Bazley's bounds for two anyons with statistics parameter 1/4 in a trap, with inverse-quartic repulsion

Two anyons in a plane gain the phase exp(iπα), α = 1/4, on exchange, and their wavefunction vanishes at contact. They have H = ½(p₁² + p₂² + r₁² + r₂²) + V in oscillator units, with V = 5/r⁴ at distance r. E is the lowest level with relative angular momentum α and an unexcited centre of mass.

Bounds are rounded outwards (lower ones down, upper ones up). Gaps come from the printed numbers.

Write the state as f(r) times the free r^(1/4) exp(−r²/4). On f, H = 9/4 + K + V, and means ⟨…⟩ have the weight r^(3/2) exp(−r²/2). Here Krᵏ = k rᵏ − k(k + 1/2) rᵏ⁻², so Kr² = −5 + 2r². ⟨Krᵏ⟩ = 0 gives ⟨r²⟩ = 5/2, ⟨r⁴⟩ = 45/4, ⟨r⁶⟩ = 585/8 and ⟨r⁸⟩ = 9945/16.

K has eigenfunctions f₀ = 1 and f₁ = 1 − (2/5)r², at 0 and 2, and ⟨f₁²⟩ = ⟨1 − (4/5)r² + (4/25)r⁴⟩ = 1 − 2 + 9/5 = 4/5. If P projects on the first n, Schwarz's inequality gives Bazley's V ≥ P(PV⁻¹P)⁻¹P. K plus this smaller operator is an n × n matrix with all other levels untouched, so its levels are lower bounds. V⁻¹ = r⁴/5 needs
⟨f₀|r⁴|f₀⟩ = ⟨r⁴⟩ = 45/4
⟨f₀|r⁴|f₁⟩ = ⟨r⁴ − (2/5)r⁶⟩ = 45/4 − 117/4 = −18
⟨f₁|r⁴|f₁⟩ = ⟨r⁴ − (4/5)r⁶ + (4/25)r⁸⟩ = 45/4 − 117/2 + 1989/20 = 261/5.
Normalized, V⁻¹ ≈ [[2.250, −4.025], [−4.025, 13.05]], which is inverted before rounding.
n = 1 gives the level 5/(45/4) ≈ 0.444 < 2, so E − 9/4 ≥ 0.444.
For n = 2, inverting and adding K gives [[0.9915, 0.3058], [0.3058, 2.1709]], with lowest eigenvalue 1.5812 − √(0.5897² + 0.3058²) ≈ 0.917 < 4, so E − 9/4 ≥ 0.916.

Against the weight's r^(3/2), ⟨r⁻⁴⟩ diverges, so first-order theory gives no upper bound. Here are the bounds on E − 9/4, with gaps relative to V's shift of this level, about 1.28.
n | lower | below the final upper bound
1 | 0.444 | 65%
2 | 0.916 | 28%
4 | 1.233 | 3.3%
8 | 1.2689 | 0.48%
16 | 1.2703 | 0.37%
32 | 1.27413 | 0.074%
The last step divides the gap by 0.37/0.074 ≈ 5.0. Inner projections and Rayleigh–Ritz on 24 powers of r, odd ones included and the trial ones starting at r (0.26 s), give 1.2750797 ≤ E − 9/4 ≤ 1.2750818. Altogether 3.5250797 ≤ E ≤ 3.5250818.